Raising a lower bound with cutting planes, one fixed square at a time: 6 electrons in 5 orbitals of vinyl fluoride with its C2–H6 bond stretched to 1.20 Å

Vinyl fluoride (C₂H₃F, SMILES C=CF, with its heavy atoms numbered from the left), with its C2–H6 bond stretched from 1.08 to 1.20 Å. Bond lengths in Å: C1–C2 1.31; C2–F 1.34. We keep 6 electrons in 5 atom-centred combinations of RHF/def2-SVP orbitals, and freeze the other 18. They are 1 = sp(C2→F), 2 = sp(F→C2), 3 = p(F), 4 = p(C1), 5 = p(C2).

Let a_p and b_p remove an up and a down electron from orbital p, and E_pq = a_p†a_q + b_p†b_q. Then H = Σ h_pq E_pq + ½ Σ (pq|rs) (E_pq E_rs − δ_qr E_ps) is defined by these rounded integrals, with h_pq = h_qp and (pq|rs) = (qp|rs) = (rs|pq). Any others are set to zero. That can drop small repulsion integrals. With that and the rounding, this H is only a model of the active space. Energies are in millihartree.
h11 = −2759, h22 = −4122, h33 = −3530, h44 = −1679, h55 = −2351, h12 = −569, h34 = 1, h35 = −107, h45 = −114
(11|11) = 758, (11|22) = 567, (11|33) = 451, (11|44) = 321, (11|55) = 600, (22|22) = 1188, (22|33) = 896, (22|44) = 239, (22|55) = 405, (33|33) = 916, (33|44) = 217, (33|55) = 347, (44|44) = 602, (44|55) = 339, (55|55) = 631
(12|12) = 19, (13|13) = 7, (14|14) = 2, (15|15) = 56, (23|23) = 90, (35|35) = 3, (45|45) = 7
(11|12) = 38, (11|35) = 6, (11|45) = −19, (22|12) = 14, (22|34) = 5, (22|45) = −10, (33|12) = −4, (33|34) = 5, (33|35) = −9, (33|45) = −7, (44|12) = −3, (44|34) = 5, (44|35) = −4, (44|45) = −11, (55|12) = 10, (55|35) = −3, (55|45) = −12
(12|35) = 5, (13|15) = 11, (13|23) = 6, (13|25) = 2, (14|15) = −6, (14|23) = −2, (15|23) = 17, (23|25) = 3

E₀ is the lowest energy of this finite-basis H for 6 electrons with total spin 0. ⟨H⟩ is linear in the moments γ_pq = ⟨E_pq⟩ and Γ(pq|rs) = ⟨E_pq E_rs⟩ − δ_qr γ_ps, the spin-free one- and two-electron reduced density matrices (RDMs). As H is real, we can take the state to be real, with γ_pq = γ_qp and Γ(pq|rs) = Γ(rs|pq) = Γ(qp|sr). Minimizing ⟨H⟩ over all values of the moments that meet a chosen set of necessary conditions is a semidefinite program, and gives a lower bound (the variational 2-RDM method, or bootstrap).

Our operators are the excitations E_pq, the triplet excitations M_pq = √6 b_p†a_q, the singlet pairs S_pq = b_q a_p + b_p a_q, the triplet pairs T_pq = √6 a_q a_p, the hole pairs S† and T†, and c_p = √2 a_p and c†. The square roots only clear fractions. Averaging a state over all directions of its spin leaves γ and Γ unchanged, so we always do so, for trial states too. Then γ and Γ determine the averages of our operators' products, through ⟨a_p†a_q⟩ = γ_pq/2, ⟨a_p†b_r†b_s a_q⟩ = [2Γ(pq|rs) + Γ(ps|rq)]/6 and ⟨a_p†a_r†a_s a_q⟩ = [Γ(pq|rs) − Γ(ps|rq)]/6, and the same with a and b exchanged.

The N-representability conditions that we impose are:
- Sum rules, two for the number of electrons and one for the total spin: Σ γ_pp = 6, Σ_r Γ(pq|rr) = 5γ_pq and Σ_r Γ(pr|rq) = −γ_pq.
- The square O†O has ⟨O†O⟩ ≥ 0 for every real combination O of the operators in a chosen basis, so that their moment matrix ⟨A†B⟩ is positive semidefinite. It has a block for each type of operator, and the constant 1 counts as type E. Complete blocks give the P (S, T), Q (S†, T†) and G (E, M) conditions.

For a cubic operator O, the three-body terms cancel in the anticommutator {O†, O} = O†O + OO†, which we take as its square. So ⟨{O†, O}⟩ ≥ 0 is one more condition on the same moments (Erdahl). Cubic operators in the basis get blocks of their own, with entries ⟨{A†, B}⟩. The blocks Ec and Ma hold the products E_pq c_r (spin 1/2) and M_pq a_r (spin 3/2), and if complete they give the T2 condition. Sc and Ta hold S_pq c_r (spin 1/2) and T_pq a_r (spin 3/2), and give T1. Not all are independent, as S_pq c_r + S_qr c_p + S_rp c_q = 0.

This H is small enough to diagonalize, so we do that first. To make a trial state, we take the main kets of the exact lowest state, and optimize and round their amplitudes. This trial state, which we don't normalize, gives an upper bound. In its kets, pq creates the singlet pair a_p†b_q† + a_q†b_p†, and pp creates a_p†b_p†.
ψ = 500|22 33 45⟩ + 380|12 33 45⟩ + 348|22 33 44⟩ + 319|22 33 55⟩ + 274|12 33 44⟩ + 228|12 33 55⟩ + 196|11 33 45⟩ + 152|11 33 44⟩ − 145|22 34 55⟩ + 114|11 33 55⟩ + 110|22 35 44⟩ − 79|12 34 55⟩ + 64|12 35 44⟩ − 30|11 34 55⟩ + 25|11 35 44⟩ + 18|22 44 55⟩ + 13|15 24 33⟩ − 10|11 22 45⟩ − 9|11 22 44⟩ − 8|11 22 33⟩ + 7|12 44 55⟩ + 5|11 22 34⟩ − 5|11 22 55⟩ + 4|15 23 44⟩ − 3|14 23 55⟩ − 3|33 44 55⟩
Its energy is U ≈ −12152.404, and its correlation energy, counted from the determinant of its most occupied natural orbitals, is 46. The orbitals hold 0.62, 1.38, 1.94, 1.07 and 1.00 electrons, each rounded separately. By the gap we mean U minus the lower bound, and by a gain or loss a rise or fall of the lower bound. We also use E₀ to judge our progress and decide when to stop.

We start with every linear and quadratic operator in the basis. The bound is then −12153.282.

Instead of enlarging the basis, we now add cutting planes: single conditions ⟨{O†, O}⟩ ≥ 0, in which O has up to 6 terms with fixed coefficients. The most violated cut on a few operators is the lowest eigenvector of their moment matrix at the minimizer. We also try 1 − θ times that matrix plus θ times the trial state's, which favours an O that nearly annihilates ψ. The eigenvectors are scaled and rounded to integers.

If the square averages to −v at the minimizer and to s in ψ, then moving the minimizer a fraction v/(v + s) of the way to ψ satisfies the cut. So its gain has the ceiling gap × v/(v + s). At each step we search the cubic operators for small sets that give a violated cut, and shortlist up to ten by cheap estimates that use ψ. We make their cuts for θ = 0, 0.5, 0.8 and 0.95, and discard any that the minimizer satisfies. We try the rest by solving again, and keep the best. Those that we show or work through are picked afterwards: the winner, and a random sample that favours cuts from the same set. Choices are made before rounding, and ties or very near ties are broken arbitrarily. Gains, losses and computed bounds follow from the rounded gaps, so a very small gain or loss shows as zero. Moments, matrix entries, weights and other diagnostics are each rounded from unrounded values, so they can disagree in the last digits, or show as zero when small. Numbers are computed in floating point unless they are called proved. Proved bounds are rounded outwards, and the windows between them come from the printed numbers, as do percentages. By the minimizer we mean the optimal moments, taken near their analytic centre if they aren't unique.

Steps 1 to 3, showing only what we keep:
step | gap | θ | O | ⟨{O†, O}⟩ | in ψ | ceiling | gain
1 | 0.878 | 0.5 | 29 M21a2 − 14 M11a2 + 10 M42a5 − 8 M41a4 − 4 M41a5 − 3 M41a3 | −5.2 | 0.94 | 0.74 | 0.240
2 | 0.638 | 0.5 | 28 S11c2 − 18 S15c4 + 8 S14c5 − 6 S44c2 + 5 S13c4 + 4 S55c1 | −3.7 | 1.4 | 0.46 | 0.088
3 | 0.550 | 0 | 9 S44c5 + 5 S55c4 + S34c5 | −0.25 | 0.064 | 0.44 | 0.034

The dual solution is a certificate: it writes ⟨H⟩ as the bound plus nonnegative terms, such as weighted squares. A term's slack is its value in ψ, so the slacks add up to the gap and show where the bound, or ψ, falls short. In a tight certificate, an operator's square can therefore have a large weight only if the operator nearly annihilates ψ. A certificate's split into squares isn't unique, so squares that we quote in different places can come from different splits.

Step 4. The gap is 0.516. We try 16 cuts, and show 7.
Slack in each block or other part of the certificate, leaving out any that rounds to zero: E 0.18, M 0.06, S 0.01, S† 0.04, T† 0.11, cuts 0.12.
Terms with most slack, taking at most one from each block: the square of E21 − 0.8 E22 + 0.72 E11 − 1.05 + … with weight 270 has 0.08; the square of T12† − 0.23 T45† − 0.18 T35† + 0.09 T34† with weight 216 has 0.08.
For A = S11c2, B = S22c1, C = S24c5 and D = S33c2,
⟨{A†, A}⟩ = 8 − 8γ11 − 4γ22 + 4Γ(11|11) + 4Γ(11|22) = 0.0017
⟨{A†, B}⟩ = 4γ12 − 4Γ(11|12) − 4Γ(12|22) = −0.00053, ⟨{B†, B}⟩ = 8 − 4γ11 − 8γ22 + 4Γ(11|22) + 4Γ(22|22) = 0.00167
⟨{A†, C}⟩ = −2Γ(14|15) = 0.014, ⟨{B†, C}⟩ = 2Γ(15|24) = 0.014, ⟨{C†, C}⟩ = 4 − 2γ22 − 2γ44 − 2γ55 + 2Γ(22|44) + Γ(22|55) + 2Γ(24|42) + Γ(44|55) = 0.70
⟨{A†, D}⟩ = 4Γ(13|13) = −0.078, ⟨{B†, D}⟩ = −4Γ(13|23) = −0.059, ⟨{C†, D}⟩ = −2Γ(34|35) = 0.03, ⟨{D†, D}⟩ = 8 − 4γ22 − 8γ33 + 4Γ(22|33) + 4Γ(33|33) = 5.13
In ψ, these entries are 0.00195; 0, 0.00195; 0.0086, 0.0093, 0.71; −0.067, −0.0503, 0.03, 5.14.
θ | O | ⟨{O†, O}⟩ | in ψ | ceiling | gain
0 | 35A + 30B − C + D | −2.6 | 1.1 | 0.36 | 0.014
0.5 | 38A + 32B − C + D | −3.0 | 1.0 | 0.39 | 0.014
0.8 | 40A + 33B − C + D | −3.3 | 1.1 | 0.39 | 0.014
0.95 | 40A + 32B − C + D | −3.2 | 1.0 | 0.39 | 0.014
0.95 | 40 M11a2 + 13 M21a2 − 3 M51a4 + 3 M52a5 + M31a4 + M42a5 | −0.43 | 1.0 | 0.155 | 0.002
0 | 22 M54a5 + 17 M44a5 + 15 M11a4 + 15 M51a2 + 12 M22a4 + 2 M21a5 | −1.6 | 1.4 | 0.275 | 0.021
0.8 | 40 S11c2 + 32 S22c1 − 3 S24c5 − S23c4 + S33c2 − S44c1 | −4.1 | 0.57 | 0.45 | 0.020
We keep the square of 22 M54a5 + 17 M44a5 + 15 M11a4 + 15 M51a2 + 12 M22a4 + 2 M21a5. To see why M11a4 and M22a4 go together, note that M11a4|12 33 45⟩ = −M22a4|12 33 45⟩ and M11a4|15 24 33⟩ = M22a4|12 33 45⟩. In ψ, |12 33 45⟩ and |15 24 33⟩ have amplitudes 380 and 13, so they cancel in M11a4 + 0.97 M22a4. Its square averages to 0.001 in ψ, against 1.4 for M11a4 alone.

Step 5. The gap is 0.495. We try 19 cuts, and show 8.
For A = S11c2, B = S22c1 and C = S33c1,
⟨{A†, A}⟩ = 8 − 8γ11 − 4γ22 + 4Γ(11|11) + 4Γ(11|22) = 0.00115
⟨{A†, B}⟩ = 4γ12 − 4Γ(11|12) − 4Γ(12|22) = −0.0007, ⟨{B†, B}⟩ = 8 − 4γ11 − 8γ22 + 4Γ(11|22) + 4Γ(22|22) = 0.0017
⟨{A†, C}⟩ = −4Γ(13|23) = −0.058, ⟨{B†, C}⟩ = 4Γ(23|23) = −0.031, ⟨{C†, C}⟩ = 8 − 4γ11 − 8γ33 + 4Γ(11|33) + 4Γ(33|33) = 2.36
In ψ, these entries are 0.00195; 0, 0.00195; −0.0503, −0.0269, 2.365.
θ | O | ⟨{O†, O}⟩ | in ψ | ceiling | gain
0 | 27A + 16B + C | −1.1 | 0.71 | 0.30 | 0.011
0.5 | 29A + 17B + C | −1.3 | 0.74 | 0.32 | 0.011
0.8 | 31A + 17B + C | −1.4 | 0.77 | 0.32 | 0.011
0.95 | 32A + 17B + C | −1.5 | 0.79 | 0.32 | 0.011
0.5 | 36 M21a2 + 33 M11a2 + 7 M41a5 + 6 M52a5 − 3 M52a4 − 2 M32a5 | −2.4 | 0.82 | 0.37 | 0.028
0.5 | 40 M21a2 + 10 M42a5 − 7 M41a4 − 3 M41a3 + 3 M52a5 + M31a5 | −1.5 | 0.73 | 0.33 | 0.039
0 | 19 S11c2 + 11 S22c1 + 5 S55c2 − 4 S35c1 − 4 S44c2 + S33c1 | −1.0 | 0.25 | 0.40 | 0.016
0.95 | 40 S11c2 + 20 S22c1 + S33c1 + S55c2 | −2.8 | 0.55 | 0.41 | 0.021
We keep the square of 40 M21a2 + 10 M42a5 − 7 M41a4 − 3 M41a3 + 3 M52a5 + M31a5.

Step 6. The gap is 0.456. We try 16 cuts, and show 5.
The minimizer has Γ(15|51) = −0.319 (−0.315 in ψ; coefficient 56 in ⟨H⟩, counting every term with this moment). For A = M11a2, B = M41a5, C = M52a5, D = M51a5 and F = M32a5,
⟨{A†, A}⟩ = 3γ11 − 3Γ(11|11) − Γ(11|22) − 2Γ(12|21) = 0.00109
⟨{A†, B}⟩ = −Γ(12|54) − 2Γ(14|52) = 0.02599, ⟨{B†, B}⟩ = 3γ44 − 2Γ(11|44) + Γ(11|55) − Γ(14|41) − Γ(15|51) − 2Γ(44|55) − Γ(45|54) = 0.9669
⟨{A†, C}⟩ = Γ(11|55) + 2Γ(15|51) = −0.0440, ⟨{B†, C}⟩ = −2Γ(12|54) − Γ(14|52) = −1.1804, ⟨{C†, C}⟩ = 3γ55 − Γ(22|55) − 2Γ(25|52) − 3Γ(55|55) = 1.965
⟨{A†, D}⟩ = −Γ(12|55) − 2Γ(15|52) = 0.0188, ⟨{B†, D}⟩ = 3γ45 − 2Γ(11|45) − Γ(14|51) − 3Γ(45|55) = 0.556, ⟨{C†, D}⟩ = −Γ(12|55) − 2Γ(15|52) = 0.019, ⟨{D†, D}⟩ = 3γ55 − Γ(11|55) − 2Γ(15|51) − 3Γ(55|55) = 2.054
⟨{A†, F}⟩ = Γ(11|35) + 2Γ(13|51) = −0.0037, ⟨{B†, F}⟩ = −2Γ(12|34) − Γ(14|32) = 0.331, ⟨{C†, F}⟩ = 3γ35 − 2Γ(22|35) − Γ(23|52) − 3Γ(35|55) = −0.285, ⟨{D†, F}⟩ = −2Γ(12|35) − Γ(15|32) = −0.386, ⟨{F†, F}⟩ = 3γ33 − 2Γ(22|33) + Γ(22|55) − Γ(23|32) − Γ(25|52) − 2Γ(33|55) − Γ(35|53) = 1.02
In ψ, these entries are 0.00132; 0.01978, 0.9710; −0.0342, −1.1868, 1.972; 0.0146, 0.557, 0.015, 2.042; −0.0039, 0.330, −0.285, −0.381, 1.02.
θ | O | ⟨{O†, O}⟩ | in ψ | ceiling | gain
0.5 | 40A + 6B + 4C − 2D − F | −0.63 | 0.56 | 0.241 | 0.002
0.95 | 40A + 5B + 4C − 2D − F | −1.0 | 0.68 | 0.271 | 0.007
0 | 40 M11a2 + 8 M41a5 − 5 M51a5 + 5 M52a5 − 3 M42a5 − 2 M32a5 | −1.0 | 1.1 | 0.217 | 0.005
0 | 40 M41a2 + 19 M51a2 + 16 M31a2 − 2 M22a5 + M21a4 | −1.9 | 1.0 | 0.30 | 0.009
0.5 | 12 S44c3 + 10 S44c5 + 7 S34c5 − 7 S45c3 | −0.36 | 0.24 | 0.274 | 0.010
We keep the square of 12 S44c3 + 10 S44c5 + 7 S34c5 − 7 S45c3. Note that S44c3|12 33 44⟩ = S45c3|12 33 45⟩. These kets have amplitudes 274 and 380 in ψ, so they cancel in S44c3 − 0.72 S45c3. Its square averages to 0.041 in ψ, against 1.4 for S44c3 alone.

Step 7. The gap is 0.446. We try 21 cuts, and show 7.
The minimizer has Γ(15|51) = −0.318 (−0.315 in ψ; coefficient 56 in ⟨H⟩). For A = M54a5, B = M33a5, C = M11a4, D = M22a4, F = M21a5 and G = M22a5,
⟨{A†, A}⟩ = 3γ55 − Γ(44|55) − 2Γ(45|54) − 3Γ(55|55) = 0.07248
⟨{A†, B}⟩ = −Γ(33|45) − 2Γ(34|53) = 0.09185, ⟨{B†, B}⟩ = 3γ33 − 3Γ(33|33) − Γ(33|55) − 2Γ(35|53) = 0.11764
⟨{A†, C}⟩ = Γ(11|55) + 2Γ(15|51) = −0.04202, ⟨{B†, C}⟩ = 0, ⟨{C†, C}⟩ = 3γ11 − 3Γ(11|11) − Γ(11|44) − 2Γ(14|41) = 1.4163
⟨{A†, D}⟩ = Γ(22|55) + 2Γ(25|52) = 0.04291, ⟨{B†, D}⟩ = 0, ⟨{C†, D}⟩ = −Γ(11|22) − 2Γ(12|21) = −1.4544, ⟨{D†, D}⟩ = 3γ22 − 3Γ(22|22) − Γ(22|44) − 2Γ(24|42) = 1.4936
⟨{A†, F}⟩ = −Γ(12|54) − 2Γ(14|52) = 0.0245, ⟨{B†, F}⟩ = −Γ(12|33) − 2Γ(13|32) = −0.0028, ⟨{C†, F}⟩ = −2Γ(12|54) − Γ(14|52) = −1.1807, ⟨{D†, F}⟩ = Γ(12|54) − Γ(14|52) = 1.2053, ⟨{F†, F}⟩ = 3γ22 − 2Γ(11|22) + Γ(11|55) − Γ(12|21) − Γ(15|51) − 2Γ(22|55) − Γ(25|52) = 1.49
⟨{A†, G}⟩ = −Γ(22|45) − 2Γ(24|52) = −0.0005, ⟨{B†, G}⟩ = −Γ(22|33) − 2Γ(23|32) = 0.0037, ⟨{C†, G}⟩ = 0, ⟨{D†, G}⟩ = −Γ(22|45) − 2Γ(24|52) = −0.001, ⟨{F†, G}⟩ = −3Γ(12|22) + Γ(12|55) − Γ(15|52) = −0.62, ⟨{G†, G}⟩ = 3γ22 − 3Γ(22|22) − Γ(22|55) − 2Γ(25|52) = 1.41
In ψ, these entries are 0.07090; 0.089772, 0.11606; −0.034204, 0, 1.42207; 0.035466, 0, −1.45291, 1.48518; 0.01978, −0.00234, −1.1868, 1.2066, 1.492; −0.0003, 0.0032, 0, −0.0003, −0.619, 1.42.
θ | O | ⟨{O†, O}⟩ | in ψ | ceiling | gain
0 | 30A − 23B + 15C + 12D + 2F + G | −1.2 | 0.89 | 0.256 | 0.004
0.5 | 39A − 30B + 10C + 7D + 2F + G | −1.7 | 0.86 | 0.30 | 0.005
0.5 | 34 M11a2 + 10 M41a5 + 9 M51a4 − 6 M42a5 + 5 M41a4 + 3 M32a4 | −0.86 | 0.59 | 0.265 | 0.003
0 | 40 M54a5 − 31 M33a5 + 3 M11a4 + 2 M21a5 + M22a5 | −1.4 | 0.84 | 0.279 | 0.005
0 | 40 M41a2 + 25 M51a2 + 14 M31a2 − 2 M22a5 + M21a4 | −1.8 | 0.88 | 0.30 | 0.006
0 | 36 S11c2 + 26 S22c1 + 22 S55c2 − 18 S44c2 − 17 S35c1 + 3 S33c1 | −5.2 | 2.3 | 0.31 | 0.005
0.95 | 37 S15c2 − 31 S25c1 + 18 S24c1 − 15 S14c2 + 2 S22c4 | −2.9 | 1.2 | 0.32 | 0.004
We keep the square of 40 M41a2 + 25 M51a2 + 14 M31a2 − 2 M22a5 + M21a4.

Step 8. The gap is 0.440. We try 15 cuts, and show 5.
The minimizer has Γ(15|51) = −0.3176 (−0.3146 in ψ; coefficient 56 in ⟨H⟩). For A = M11a2, B = M41a5, C = M52a5 and D = M51a5,
⟨{A†, A}⟩ = 3γ11 − 3Γ(11|11) − Γ(11|22) − 2Γ(12|21) = 0.000714
⟨{A†, B}⟩ = −Γ(12|54) − 2Γ(14|52) = 0.0233, ⟨{B†, B}⟩ = 3γ44 − 2Γ(11|44) + Γ(11|55) − Γ(14|41) − Γ(15|51) − 2Γ(44|55) − Γ(45|54) = 0.967
⟨{A†, C}⟩ = Γ(11|55) + 2Γ(15|51) = −0.0405, ⟨{B†, C}⟩ = −2Γ(12|54) − Γ(14|52) = −1.182, ⟨{C†, C}⟩ = 3γ55 − Γ(22|55) − 2Γ(25|52) − 3Γ(55|55) = 1.97
⟨{A†, D}⟩ = −Γ(12|55) − 2Γ(15|52) = 0.0171, ⟨{B†, D}⟩ = 3γ45 − 2Γ(11|45) − Γ(14|51) − 3Γ(45|55) = 0.556, ⟨{C†, D}⟩ = −Γ(12|55) − 2Γ(15|52) = 0.017, ⟨{D†, D}⟩ = 3γ55 − Γ(11|55) − 2Γ(15|51) − 3Γ(55|55) = 2.05
In ψ, these entries are 0.001324; 0.0198, 0.97; −0.0342, −1.187, 1.972; 0.0146, 0.557, 0.015, 2.04.
θ | O | ⟨{O†, O}⟩ | in ψ | ceiling | gain
0 | 36A + 2B + 2C − D | −0.73 | 0.62 | 0.238 | 0.003
0.5 | 40A + 2B + 2C − D | −0.93 | 0.67 | 0.256 | 0.003
0.95 | 40 M11a2 + 5 M41a5 + 4 M52a5 − 2 M51a5 − M32a5 | −1.2 | 0.68 | 0.281 | 0.007
0.8 | 36 S11c2 + 21 S22c1 + 11 S55c2 − 9 S44c2 − 8 S35c1 + 2 S33c1 | −3.2 | 0.62 | 0.37 | 0.012
0.5 | 40 S11c2 + 18 S55c2 − 15 S44c2 − 14 S35c1 + 2 S33c1 | −2.6 | 2.2 | 0.238 | 0.004
We keep the square of 36 S11c2 + 21 S22c1 + 11 S55c2 − 9 S44c2 − 8 S35c1 + 2 S33c1.

Step 9. The gap is 0.428. We try 8 cuts, and show 4.
For A = M22a5, B = M11a5 and C = M12a4,
⟨{A†, A}⟩ = 3γ22 − 3Γ(22|22) − Γ(22|55) − 2Γ(25|52) = 1.416282
⟨{A†, B}⟩ = −Γ(11|22) − 2Γ(12|21) = −1.454891, ⟨{B†, B}⟩ = 3γ11 − 3Γ(11|11) − Γ(11|55) − 2Γ(15|51) = 1.49414
⟨{A†, C}⟩ = −2Γ(12|54) − Γ(14|52) = −1.18304, ⟨{B†, C}⟩ = Γ(12|54) − Γ(14|52) = 1.2047, ⟨{C†, C}⟩ = 3γ11 − 2Γ(11|22) − 2Γ(11|44) − Γ(12|21) − Γ(14|41) + Γ(22|44) − Γ(24|42) = 1.60
In ψ, these entries are 1.418767; −1.45291, 1.488437; −1.1868, 1.2066, 1.60.
θ | O | ⟨{O†, O}⟩ | in ψ | ceiling | gain
0 | 40A + 38B + C | −0.77 | 0.84 | 0.205 | 0.005
0 | 28 E15c4 − 21 E14c5 − 11 E24c3 + 10 E25c5 + 8 E23c4 + 3 E25c4 | −1.0 | 1.0 | 0.214 | 0.009
0.95 | 40 M11a2 + 5 M41a5 + 4 M52a5 − 2 M51a5 − M32a5 | −1.3 | 0.68 | 0.281 | 0.012
0.5 | 40 M11a2 + 2 M41a5 + 2 M52a5 − M51a5 | −1.1 | 0.67 | 0.266 | 0.008
We keep the square of 40 M11a2 + 5 M41a5 + 4 M52a5 − 2 M51a5 − M32a5.

Step 10. The gap is 0.416. We try 18 cuts, and show 7.
For A = M51a2, B = M22a3, C = M12a3, D = M11a4 and F = M22a5,
⟨{A†, A}⟩ = 3γ55 + Γ(11|22) − 2Γ(11|55) − Γ(12|21) − Γ(15|51) − 2Γ(22|55) − Γ(25|52) = 0.00041
⟨{A†, B}⟩ = 2Γ(13|25) + Γ(15|23) = 0.01079, ⟨{B†, B}⟩ = 3γ22 − 3Γ(22|22) − Γ(22|33) − 2Γ(23|32) = 1.4595
⟨{A†, C}⟩ = 3Γ(13|15) = −0.01558, ⟨{B†, C}⟩ = 3γ12 − 3Γ(12|22) − 2Γ(12|33) − Γ(13|32) = −1.8977, ⟨{C†, C}⟩ = 3γ11 − 2Γ(11|22) − 2Γ(11|33) − Γ(12|21) − Γ(13|31) + Γ(22|33) − Γ(23|32) = 2.5825
⟨{A†, D}⟩ = −Γ(14|25) − 2Γ(15|24) = −0.0216, ⟨{B†, D}⟩ = 0, ⟨{C†, D}⟩ = Γ(12|43) − Γ(13|42) = −0.257, ⟨{D†, D}⟩ = 3γ11 − 3Γ(11|11) − Γ(11|44) − 2Γ(14|41) = 1.420
⟨{A†, F}⟩ = 3Γ(15|25) = 0.0093, ⟨{B†, F}⟩ = −Γ(22|35) − 2Γ(23|52) = −0.0045, ⟨{C†, F}⟩ = −2Γ(12|53) − Γ(13|52) = −0.267, ⟨{D†, F}⟩ = 0, ⟨{F†, F}⟩ = 3γ22 − 3Γ(22|22) − Γ(22|55) − 2Γ(25|52) = 1.42
In ψ, these entries are 0.00107; 0.01180, 1.4574; −0.01660, −1.8979, 2.5859; −0.0146, 0, −0.2533, 1.422; 0.0063, −0.004, −0.265, 0, 1.42.
θ | O | ⟨{O†, O}⟩ | in ψ | ceiling | gain
0 | 40A + 10B + 8C + 2D + F | −1.3 | 1.0 | 0.235 | 0.007
0.5 | 40A + 9B + 7C + 2D + F | −1.3 | 0.94 | 0.241 | 0.007
0.8 | 40A + 8B + 7C + 2D + F | −0.37 | 1.8 | 0.071 | 0.000
0.95 | 40A + 8B + 6C + 2D + F | −0.77 | 1.4 | 0.148 | 0.002
0.5 | 36 M22a5 + 33 M11a5 − 16 M41a2 − 13 M31a2 + 2 M12a4 − M11a4 | −1.4 | 0.70 | 0.277 | 0.011
0.8 | 40 M22a5 + 38 M11a5 − M11a4 + M12a4 − M41a2 | −0.33 | 0.84 | 0.117 | 0.000
0.5 | 26 S11c2 + 16 S22c1 − 8 S55c2 + 7 S35c1 + 7 S44c2 − S24c5 | −1.2 | 0.44 | 0.30 | 0.006
We keep the square of 36 M22a5 + 33 M11a5 − 16 M41a2 − 13 M31a2 + 2 M12a4 − M11a4. Note that (M22a5)†|12 33 45⟩ = −(M11a5)†|12 33 45⟩ and (M22a5)†|15 24 33⟩ = (M11a5)†|12 33 45⟩. In ψ, |12 33 45⟩ and |15 24 33⟩ have amplitudes 380 and 13, so they cancel in the adjoint of M22a5 + 0.97 M11a5. Its square averages to 0.001 in ψ, against 1.4 for M22a5 alone.

Step 11. The gap is 0.405. We try 19 cuts, and show 7.
The minimizer has Γ(15|15) = −0.0065 (−0.0053 in ψ; coefficient 56 in ⟨H⟩). For A = M51a2, B = M22a3, C = M12a3, D = M12a5, F = M22a5 and G = M21a5,
⟨{A†, A}⟩ = 3γ55 + Γ(11|22) − 2Γ(11|55) − Γ(12|21) − Γ(15|51) − 2Γ(22|55) − Γ(25|52) = 0.00098
⟨{A†, B}⟩ = 2Γ(13|25) + Γ(15|23) = 0.01194, ⟨{B†, B}⟩ = 3γ22 − 3Γ(22|22) − Γ(22|33) − 2Γ(23|32) = 1.4597
⟨{A†, C}⟩ = 3Γ(13|15) = −0.01812, ⟨{B†, C}⟩ = 3γ12 − 3Γ(12|22) − 2Γ(12|33) − Γ(13|32) = −1.89780, ⟨{C†, C}⟩ = 3γ11 − 2Γ(11|22) − 2Γ(11|33) − Γ(12|21) − Γ(13|31) + Γ(22|33) − Γ(23|32) = 2.5826
⟨{A†, D}⟩ = 3Γ(15|15) = −0.01946, ⟨{B†, D}⟩ = −2Γ(12|35) − Γ(15|32) = −0.3857, ⟨{C†, D}⟩ = −2Γ(11|35) − Γ(13|51) + Γ(22|35) − Γ(23|52) = 0.35385, ⟨{D†, D}⟩ = 3γ11 − 2Γ(11|22) − 2Γ(11|55) − Γ(12|21) − Γ(15|51) + Γ(22|55) − Γ(25|52) = 1.5989
⟨{A†, F}⟩ = 3Γ(15|25) = 0.00954, ⟨{B†, F}⟩ = −Γ(22|35) − 2Γ(23|52) = −0.0054, ⟨{C†, F}⟩ = −2Γ(12|53) − Γ(13|52) = −0.2659, ⟨{D†, F}⟩ = 3γ12 − 3Γ(12|22) − 2Γ(12|55) − Γ(15|52) = −0.5817, ⟨{F†, F}⟩ = 3γ22 − 3Γ(22|22) − Γ(22|55) − 2Γ(25|52) = 1.4152
⟨{A†, G}⟩ = −3Γ(25|25) = 0.00776, ⟨{B†, G}⟩ = Γ(12|53) − Γ(13|52) = 0.2795, ⟨{C†, G}⟩ = 0, ⟨{D†, G}⟩ = −3Γ(12|12) = −1.0190, ⟨{F†, G}⟩ = −3Γ(12|22) + Γ(12|55) − Γ(15|52) = −0.6194, ⟨{G†, G}⟩ = 3γ22 − 2Γ(11|22) + Γ(11|55) − Γ(12|21) − Γ(15|51) − 2Γ(22|55) − Γ(25|52) = 1.4886
In ψ, these entries are 0.00107; 0.01180, 1.45743; −0.01660, −1.89792, 2.5859; −0.01577, −0.3815, 0.35166, 1.5985; 0.00628, −0.00416, −0.26453, −0.5814, 1.4188; 0.00770, 0.2757, 0, −1.0220, −0.6190, 1.4916.
θ | O | ⟨{O†, O}⟩ | in ψ | ceiling | gain
0 | 40A + 19B + 14C + 9D + 9F + 6G | −1.8 | 0.80 | 0.280 | 0.004
0.5 | 20A + 8B + 6C + 4D + 4F + 3G | −0.29 | 0.24 | 0.222 | 0.002
0.8 | 40A + 14B + 11C + 7D + 7F + 5G | −0.15 | 1.8 | 0.031 | 0.000
0.95 | 40A + 13B + 10C + 7D + 7F + 5G | −0.76 | 1.0 | 0.175 | 0.001
0 | 31 S11c2 + 23 S22c1 + 5 S44c2 − 4 S55c2 − 3 S23c5 − 3 S25c3 | −0.84 | 1.3 | 0.159 | 0.002
0.5 | 30 S11c2 + 25 S22c1 + 7 S44c2 − 6 S55c2 + 4 S35c2 − S44c1 | −1.5 | 0.70 | 0.276 | 0.008
0.8 | 38 S11c2 + 32 S22c1 + 5 S44c2 − 4 S55c2 + 3 S35c2 | −1.3 | 1.5 | 0.188 | 0.002
We keep the square of 30 S11c2 + 25 S22c1 + 7 S44c2 − 6 S55c2 + 4 S35c2 − S44c1.

Step 12. The gap is 0.397. We try 7 cuts, and show 3.
The minimizer has Γ(34|45) = −0.4032 (−0.3999 in ψ; coefficient 0 in ⟨H⟩) and Γ(35|44) = 0.3372 (0.3344 in ψ; coefficient −8 in ⟨H⟩). For A = M24a5, B = M23a4, C = M13a4, D = M41a4 and F = M42a5,
⟨{A†, A}⟩ = 3γ22 − 2Γ(22|44) − 2Γ(22|55) − Γ(24|42) − Γ(25|52) + Γ(44|55) − Γ(45|54) = 0.03749
⟨{A†, B}⟩ = 2Γ(22|35) + Γ(23|52) + Γ(34|45) − Γ(35|44) = −0.19033, ⟨{B†, B}⟩ = 3γ22 − 2Γ(22|33) − 2Γ(22|44) − Γ(23|32) − Γ(24|42) + Γ(33|44) − Γ(34|43) = 0.97726
⟨{A†, C}⟩ = 2Γ(12|53) + Γ(13|52) = 0.26549, ⟨{B†, C}⟩ = 3γ12 − 2Γ(12|33) − 2Γ(12|44) − Γ(13|32) − Γ(14|42) = −1.3911, ⟨{C†, C}⟩ = 3γ11 − 2Γ(11|33) − 2Γ(11|44) − Γ(13|31) − Γ(14|41) + Γ(33|44) − Γ(34|43) = 2.0346
⟨{A†, D}⟩ = Γ(14|25) + 2Γ(15|24) = 0.0185, ⟨{B†, D}⟩ = −2Γ(13|24) − Γ(14|23) = 0.0016, ⟨{C†, D}⟩ = −3Γ(13|14) = −0.002, ⟨{D†, D}⟩ = 3γ44 − Γ(11|44) − 2Γ(14|41) − 3Γ(44|44) = 2.02
⟨{A†, F}⟩ = −3Γ(24|24) = 0.0083, ⟨{B†, F}⟩ = 0, ⟨{C†, F}⟩ = 0, ⟨{D†, F}⟩ = Γ(12|45) − Γ(15|42) = 1.245, ⟨{F†, F}⟩ = 3γ44 − 2Γ(22|44) + Γ(22|55) − Γ(24|42) − Γ(25|52) − 2Γ(44|55) − Γ(45|54) = 0.96
In ψ, these entries are 0.03771; −0.18941, 0.97557; 0.26453, −1.3906, 2.036; 0.0146, −0.0003, 0, 2.02; 0.0074, 0, 0, 1.246, 0.97.
θ | O | ⟨{O†, O}⟩ | in ψ | ceiling | gain
0 | 40A + 13B + 4C − D + F | −0.32 | 0.75 | 0.119 | 0.001
0.5 | 20 M33a5 − 19 M54a5 − 18 M11a4 − 17 M22a4 − 15 M53a4 − 12 M43a4 | −0.78 | 0.58 | 0.228 | 0.008
0.5 | 20 M51a2 + 8 M22a3 + 6 M12a3 + 4 M12a5 + 4 M22a5 + 3 M21a5 | −0.23 | 0.24 | 0.194 | 0.001
We keep the square of 20 M33a5 − 19 M54a5 − 18 M11a4 − 17 M22a4 − 15 M53a4 − 12 M43a4. Note that M53a4|12 33 44⟩ = −M43a4|12 33 45⟩. These kets have amplitudes 274 and 380 in ψ, so they cancel in M53a4 + 0.72 M43a4. Its square averages to 0.003 in ψ, against 1.0 for M53a4 alone.

Step 13. The gap is 0.389. We try 17 cuts, and show 7.
For A = S44c5, B = S55c4, C = S24c1, D = S11c4, F = S22c4 and G = S33c4,
⟨{A†, A}⟩ = 8 − 8γ44 − 4γ55 + 4Γ(44|44) + 4Γ(44|55) = 0.096494
⟨{A†, B}⟩ = 4γ45 − 4Γ(44|45) − 4Γ(45|55) = −0.122068, ⟨{B†, B}⟩ = 8 − 4γ44 − 8γ55 + 4Γ(44|55) + 4Γ(55|55) = 0.15812
⟨{A†, C}⟩ = 2Γ(15|24) = 0.01170, ⟨{B†, C}⟩ = −2Γ(15|25) = −0.00520, ⟨{C†, C}⟩ = 4 − 2γ11 − 2γ22 − 2γ44 + Γ(11|22) + Γ(11|44) + 2Γ(22|44) + 2Γ(24|42) = 0.4517
⟨{A†, D}⟩ = −4Γ(14|15) = 0.02262, ⟨{B†, D}⟩ = 4Γ(15|15) = −0.02456, ⟨{C†, D}⟩ = 2γ12 − 2Γ(11|12) − 2Γ(12|44) − 2Γ(14|42) = 0.3287, ⟨{D†, D}⟩ = 8 − 8γ11 − 4γ44 + 4Γ(11|11) + 4Γ(11|44) = 1.9856
⟨{A†, F}⟩ = −4Γ(24|25) = 0.00409, ⟨{B†, F}⟩ = 4Γ(25|25) = −0.0104, ⟨{C†, F}⟩ = 2γ12 − 2Γ(12|22) + 2Γ(14|42) = −0.4559, ⟨{D†, F}⟩ = 4Γ(12|12) = 1.3591, ⟨{F†, F}⟩ = 8 − 8γ22 − 4γ44 + 4Γ(22|22) + 4Γ(22|44) = 2.1328
⟨{A†, G}⟩ = −4Γ(34|35) = 0.0583, ⟨{B†, G}⟩ = 4Γ(35|35) = 0.0422, ⟨{C†, G}⟩ = −2Γ(13|23) = −0.0277, ⟨{D†, G}⟩ = 4Γ(13|13) = −0.074, ⟨{F†, G}⟩ = 4Γ(23|23) = −0.029, ⟨{G†, G}⟩ = 8 − 8γ33 − 4γ44 + 4Γ(33|33) + 4Γ(33|44) = 3.92
In ψ, these entries are 0.09525; −0.119805, 0.15686; 0.00934, −0.00419, 0.4543; 0.0172, −0.0210, 0.3300, 1.987; 0.0009, −0.01027, −0.4554, 1.3627, 2.135; 0.0644, 0.0461, −0.025, −0.067, −0.027, 3.92.
θ | O | ⟨{O†, O}⟩ | in ψ | ceiling | gain
0 | 40A + 31B − 11C + 6D − 6F − G | −1.4 | 1.9 | 0.165 | 0.002
0.5 | 40A + 31B − 9C + 5D − 5F − G | −1.3 | 1.7 | 0.169 | 0.002
0.8 | 36A + 28B − 6C + 3D − 3F − G | −0.84 | 1.3 | 0.153 | 0.002
0.95 | 37A + 29B − 6C + 3D − 3F − G | −0.90 | 1.3 | 0.159 | 0.003
0.5 | 40 M51a2 + 15 M22a3 + 11 M12a3 − 8 M11a5 + 8 M12a5 + 6 M21a5 | −1.2 | 0.85 | 0.228 | 0.002
0 | 31 M41a2 + 28 M54a5 + 22 M44a5 − 3 M22a5 + 2 M21a4 + M21a3 | −0.60 | 1.2 | 0.130 | 0.003
0.8 | 40 M54a5 + 31 M44a5 + 30 M41a2 − 3 M22a5 + 2 M21a4 | −0.31 | 1.7 | 0.060 | 0.000
We keep the square of 31 M41a2 + 28 M54a5 + 22 M44a5 − 3 M22a5 + 2 M21a4 + M21a3.

Step 14. The gap is 0.386. We try 4 cuts, and show 3.
Terms with most slack: the square of E21 + 0.88 E11 + 0.67 E55 − 1.32 + … with weight 255 has 0.07; the square of T12† − 0.33 T35† − 0.29 T45† + 0.14 T34† with weight 129 has 0.041; the square of M21a2 + 0.25 M42a5 − 0.17 M41a4 − 0.07 M41a3 + … with weight 59 has 0.027.
For A = S44c5, B = S55c4, C = S34c5, D = S24c1, F = S11c3 and G = S22c5,
⟨{A†, A}⟩ = 8 − 8γ44 − 4γ55 + 4Γ(44|44) + 4Γ(44|55) = 0.09621
⟨{A†, B}⟩ = 4γ45 − 4Γ(44|45) − 4Γ(45|55) = −0.12177, ⟨{B†, B}⟩ = 8 − 4γ44 − 8γ55 + 4Γ(44|55) + 4Γ(55|55) = 0.15797
⟨{A†, C}⟩ = −4γ34 + 4Γ(34|44) + 2Γ(34|55) = −0.25991, ⟨{B†, C}⟩ = 2γ35 − 2Γ(34|45) − 2Γ(35|44) − 2Γ(35|55) = 0.30694, ⟨{C†, C}⟩ = 4 − 2γ33 − 2γ44 − 2γ55 + 2Γ(33|44) + Γ(33|55) + 2Γ(34|43) + Γ(44|55) = 0.826
⟨{A†, D}⟩ = 2Γ(15|24) = 0.01023, ⟨{B†, D}⟩ = −2Γ(15|25) = −0.0046, ⟨{C†, D}⟩ = Γ(15|23) = 0.0032, ⟨{D†, D}⟩ = 4 − 2γ11 − 2γ22 − 2γ44 + Γ(11|22) + Γ(11|44) + 2Γ(22|44) + 2Γ(24|42) = 0.449
⟨{A†, F}⟩ = 0, ⟨{B†, F}⟩ = 0, ⟨{C†, F}⟩ = −2Γ(14|15) = 0.010, ⟨{D†, F}⟩ = −2Γ(12|34) − 2Γ(14|32) = 0.221, ⟨{F†, F}⟩ = 8 − 8γ11 − 4γ33 + 4Γ(11|11) + 4Γ(11|33) = 0.67
⟨{A†, G}⟩ = 4Γ(24|24) = −0.0099, ⟨{B†, G}⟩ = −4Γ(24|25) = 0.0031, ⟨{C†, G}⟩ = 4Γ(23|24) = −0.001, ⟨{D†, G}⟩ = 2Γ(15|42) = −0.810, ⟨{F†, G}⟩ = 0, ⟨{G†, G}⟩ = 8 − 8γ22 − 4γ55 + 4Γ(22|22) + 4Γ(22|55) = 2.13
In ψ, these entries are 0.09525; −0.11980, 0.15686; −0.25847, 0.3038, 0.824; 0.00934, −0.0042, 0.0036, 0.454; 0, 0, 0.009, 0.219, 0.67; −0.0099, 0.0009, −0.004, −0.816, 0, 2.13.
θ | O | ⟨{O†, O}⟩ | in ψ | ceiling | gain
0 | 39A + 22B + 4C − 3D + F − G | −0.50 | 1.0 | 0.129 | 0.005
0.5 | 40 M21a2 − 4 M52a4 − 3 M41a4 − 2 M32a5 + M52a5 | −0.049 | 0.74 | 0.024 | 0.000
0 | 40 S44c5 + 23 S55c4 + 4 S34c5 − S24c1 | −0.22 | 1.2 | 0.060 | 0.002
We keep the square of 39 S44c5 + 22 S55c4 + 4 S34c5 − 3 S24c1 + S11c3 − S22c5.

Steps 15 to 18, showing only what we keep:
step | gap | θ | O | ⟨{O†, O}⟩ | in ψ | ceiling | gain
15 | 0.381 | 0 | 40 M21a2 − 7 M52a4 − 5 M41a4 − 2 M32a5 − 2 M42a4 | −0.43 | 0.47 | 0.182 | 0.005
16 | 0.376 | 0.8 | 40 M51a2 + 14 M22a3 + 10 M12a3 + 7 M12a5 + 7 M22a5 + 5 M21a5 | −1.4 | 0.74 | 0.246 | 0.002
17 | 0.374 | 0 | 40 M42a5 + 29 M52a4 − 16 M41a3 − 6 M32a4 − 5 M41a4 | −1.1 | 0.91 | 0.205 | 0.010
18 | 0.364 | 0.5 | 40 M41a2 + 38 M51a2 + 30 M31a2 + M11a3 + M11a4 − M22a5 | −0.91 | 0.67 | 0.210 | 0.005

With 18 cuts, the bound is −12152.763 and the gap is 0.359. We stop here, because our limited search finds no candidate that gains much, though a wider one might. These are the cuts' weights in the final certificate, and what each is now worth:
step | gain when added | weight now | loss if removed now
1 | 0.240 | 0 | 0.000
2 | 0.088 | 0 | 0.000
3 | 0.034 | 0 | 0.000
4 | 0.021 | 0 | 0.000
5 | 0.039 | 0.010 | 0.002
6 | 0.010 | 0.039 | 0.010
7 | 0.006 | 0 | 0.000
8 | 0.012 | 0.012 | 0.029
9 | 0.012 | 0.018 | 0.007
10 | 0.011 | 0.010 | 0.003
11 | 0.008 | 0.0075 | 0.008
12 | 0.008 | 0.016 | 0.009
13 | 0.003 | 0.013 | 0.007
14 | 0.005 | 0.013 | 0.006
15 | 0.005 | 0.048 | 0.017
16 | 0.002 | 0.0027 | 0.002
17 | 0.010 | 0.016 | 0.010
18 | 0.005 | 0.0075 | 0.005
Putting the cuts' terms into the basis instead (53 more operators), so that the solver can choose the coefficients, leaves a gap of 0.170.

For comparison, we can always take the most violated cut that we find, with θ = 0. To offset the factors √6, we divide the violations in blocks Ma and Ta by 1.5 before comparing them. That gives these cuts and gaps: 17 S15c4 + 12 S24c5 − 10 S14c5 − 8 S25c4 + 5 S44c2 − 2 S24c3 → 0.755; 32 S44c5 + 25 S55c4 − 5 S24c1 − 2 S15c2 − 2 S22c5 − S33c4 → 0.672; 35 S11c2 + 13 S55c2 − 11 S44c2 − 10 S35c1 + 2 S33c1 → 0.633; 17 S15c2 + 12 S24c1 − 11 S25c1 − 10 S14c2 + 2 S11c4 + S22c5 → 0.619; 20 S55c3 + 19 S55c4 + 11 S44c5 − 10 S45c3 + 5 S33c5 − 2 S33c4 → 0.606; 12 S44c3 + 10 S44c5 + 7 S34c5 − 7 S45c3 → 0.590; 37 S11c2 − 10 S15c4 − 9 S55c2 − 7 S24c5 + 7 S35c1 − 2 S34c1 → 0.561; 25 E15c4 − 16 E14c5 + 12 E24c4 + 9 E23c4 − 8 E24c3 + 3 E24c5 → 0.527; 15 S11c2 − 14 S15c4 + 7 S14c5 + 4 S13c4 − 4 S44c2 + 3 S55c1 → 0.509; 40 S11c2 + 23 S22c1 − 2 S24c5 − 2 S25c4 − 2 S44c1 + S33c1 → 0.490. After as many cuts, the search above had 0.405.

Completing every cubic block would leave a gap of 0.020.

The sum-of-squares certificate for the conditions that we chose, rounded to rational numbers and verified in exact arithmetic, proves E₀ ≥ −12152.764.

With the trial state, we have proved −12152.764 ≤ E₀ ≤ −12152.403, a window of 0.361, or 0.78% of ψ's correlation energy. Our earlier diagonalization gave E₀ ≈ −12152.422, so the lower bound is off by 0.342 and the upper by 0.019.